Glauber dynamics of a lattice gas on the martini lattice

Every site of the martini lattice, a honeycomb with every second site replaced by a triangle (each triangle site has 2 triangle bonds and 1 linking bond; each lone site has 3 linking bonds) has a particle (●) or none (○). A configuration's weight has a factor 3 per bond with both ends occupied, 2/3 per particle on triangle sites and 3 per particle on lone sites. At rate 1 each site is redrawn given the rest. Bound the generator's least nonzero decay rate Δ, for all large periodic systems whose sides are multiples of 6 cells.

All bounds and ranges are rounded outwards (lower limits down, upper ones up). The percentage width comes from the printed bounds.

Dobrushin's bound. A one-site difference between two coupled copies heals at rate 1. It spreads to a neighbour no faster than its influence, the total variation by which it changes that neighbour's law. So Δ ≥ 1 − Σ influence. Throughout, outside neighbours are treated as independent, even if shared or adjacent, which only adds cases. A site's law, as one neighbour (the partner) changes, with one row for each value of its odds:
other neighbours | odds ●:○ without the partner | P(●) if the partner is ●, ○ | influence
triangle site, triangle bond:
triangle ●, linking ● | 6:1 | 18/19, 6/7 | 12/133
triangle ●, linking ○ | 2:1 | 6/7, 2/3 | 4/21
triangle ○, linking ○ | 2:3 | 2/3, 2/5 | 4/15
triangle site, linking bond:
triangle ●● | 6:1 | 18/19, 6/7 | 12/133
triangle ●○ | 2:1 | 6/7, 2/3 | 4/21
triangle ○○ | 2:3 | 2/3, 2/5 | 4/15
lone site, linking bond:
linking ●● | 27:1 | 81/82, 27/28 | 27/1148
linking ●○ | 9:1 | 27/28, 9/10 | 9/140
linking ○○ | 3:1 | 9/10, 3/4 | 3/20
Here weighting triangle and lone sites 6:7 multiplies each term by the neighbour's weight over the site's, and 1 − max(2·4/15 + (7/6)·0.15, (18/7)·4/15) gives Δ ≥ 7/24.

Pairs. Minus the generator is a sum H of projectors hₓ = 1 − (conditional average over site x), which commute unless adjacent, so H² ≥ H + Σ{h,h′} over bonds. Also {h,h′} ≥ −c(th + h′/t) for any t > 0, with c the two sites' maximal correlation given the rest. The largest distinct values:
bond | their odds without each other | joint weights | c²
triangle | 6:1, 2:3 | [[36,18], [2,3]] | 72²/(54·5·38·21) = 16/665
triangle | 2:1, 2:1 | [[12,2], [2,1]] | 8²/(14·3·14·3) = 16/441
triangle | 2:1, 2:3 | [[12,6], [2,3]] | 24²/(18·5·14·9) = 16/315
triangle | 2:3, 2:3 | [[4,2], [2,3]] | 8²/(6·5·6·5) = 16/225
linking | 6:1, 3:1 | [[54,6], [3,1]] | 36²/(60·4·57·7) = 9/665
linking | 2:1, 3:1 | [[18,2], [3,1]] | 12²/(20·4·21·3) = 1/35
linking | 2:3, 9:1 | [[54,2], [27,3]] | 108²/(56·30·81·5) = 3/175
linking | 2:3, 3:1 | [[18,2], [9,3]] | 36²/(20·12·27·5) = 1/25
So c ≤ 4/15 on triangle bonds and 1/5 on linking bonds. Then weighting triangle and lone sites 7:6 multiplies each term by the neighbour's weight over the site's, and 1 − max(2·4/15 + (6/7)·1/5, (7/2)·1/5) gives Δ ≥ 31/105.

The coefficient of h may depend on the other sites, which h leaves alone. An exact check shows {h,h′} + ah + a′h′ ≥ 0 with these a, listed by the site's odds without its partner, for partner ●, ○:
triangle site, triangle bond: 6:1 → 0.16, 0.01; 2:1 → 0.26, 0.06; 2:3 → 0.39, 0.3
lone site, linking bond: 27:1 → 0.14, −0.04; 9:1 → 0.22, −0.01; 3:1 → 0.42, 0.14
triangle site, linking bond: 6:1 → 0.09, −0.11; 2:1 → 0.14, −0.04; 2:3 → 0.29, −0.19
Over its bonds, a site's a add up, for example, to 2·0.16 + 0.09 = 0.41 amid triangle ●●, linking ● (triangle); 0.01 + 0.26 + 0.14 = 0.41 amid triangle ●○, linking ● (triangle); 2·0.26 − 0.11 = 0.41 amid triangle ●●, linking ○ (triangle); 0.06 + 0.39 − 0.04 = 0.41 amid triangle ●○, linking ○ (triangle); 2·0.06 + 0.29 = 0.41 amid triangle ○○, linking ● (triangle); −0.04 + 2·0.22 = 0.4 amid linking ●●○ (lone); −2·0.01 + 0.42 = 0.4 amid linking ●○○ (lone); 3·0.14 = 0.42 amid linking ○○○ (lone). The largest possible sum is 0.42, so Δ ≥ 0.58.

Clusters. A semidefinite program shares the products in H² among the bonds and the connected sets of k sites, so that each set's Σb{h,h′} + Σah is ≥ 0 for every boundary. Then Δ ≥ 1 − Σa, summed over the sets that contain a site.
k | shapes | boundary cases | Δ ≥ (each a constant) | Δ ≥ (each a depends on the neighbours) | unknowns in the latter | seconds
2 | 2 | 15 | 0.296 | 0.608 | 18 | 0.04
3 | 3 | 49 | 0.428 | 0.688 | 62 | 0.1
4 | 4 | 91 | 0.535 | 0.736 | 106 | 1
5 | 5 | 195 | 0.599 | 0.738 | 184 | 14
Without the positive products of non-neighbours, k = 5 gives 0.666.

Upper bound. Δ ≤ ⟨H²⟩/⟨H⟩ for any test function. Take Σεₓuₓ, with u = 1, 0 on ●, ○ and ε of one sign. With dₓ = hₓuₓ, the ratio is 1 + 2Σ_bonds Re(ε*ε′)⟨dd′⟩/Σ_sites |ε|²⟨d²⟩. Each average lies between its extremes over all boundary conditions of a surrounding patch:
patch | ⟨d²⟩ triangle | ⟨d²⟩ lone | ⟨dd′⟩ triangle | ⟨dd′⟩ linking | Δ ≤
6 sites (0.01 s) | 0.061 to 0.0759 | 0.0163 to 0.0364 | −0.0105 to −0.0065 | −0.00493 to −0.00172 | 0.814
10 sites (0.02 s) | 0.0612 to 0.0641 | 0.017 to 0.0199 | −0.00719 to −0.0066 | −0.00281 to −0.00176 | 0.764
14 sites (0.05 s) | 0.0613 to 0.0627 | 0.017 to 0.0182 | −0.00704 to −0.00661 | −0.00204 to −0.0018 | 0.756
20 sites (1 s) | 0.0613 to 0.0618 | 0.017 to 0.0173 | −0.00671 to −0.00662 | −0.00184 to −0.00181 | 0.751
Per cell, the last is 1 + (−6·0.00662 − 6·0.00181)/(3·0.0618 + 0.0173). So 0.738 ≤ Δ ≤ 0.751, a width of 1.7% of the upper bound.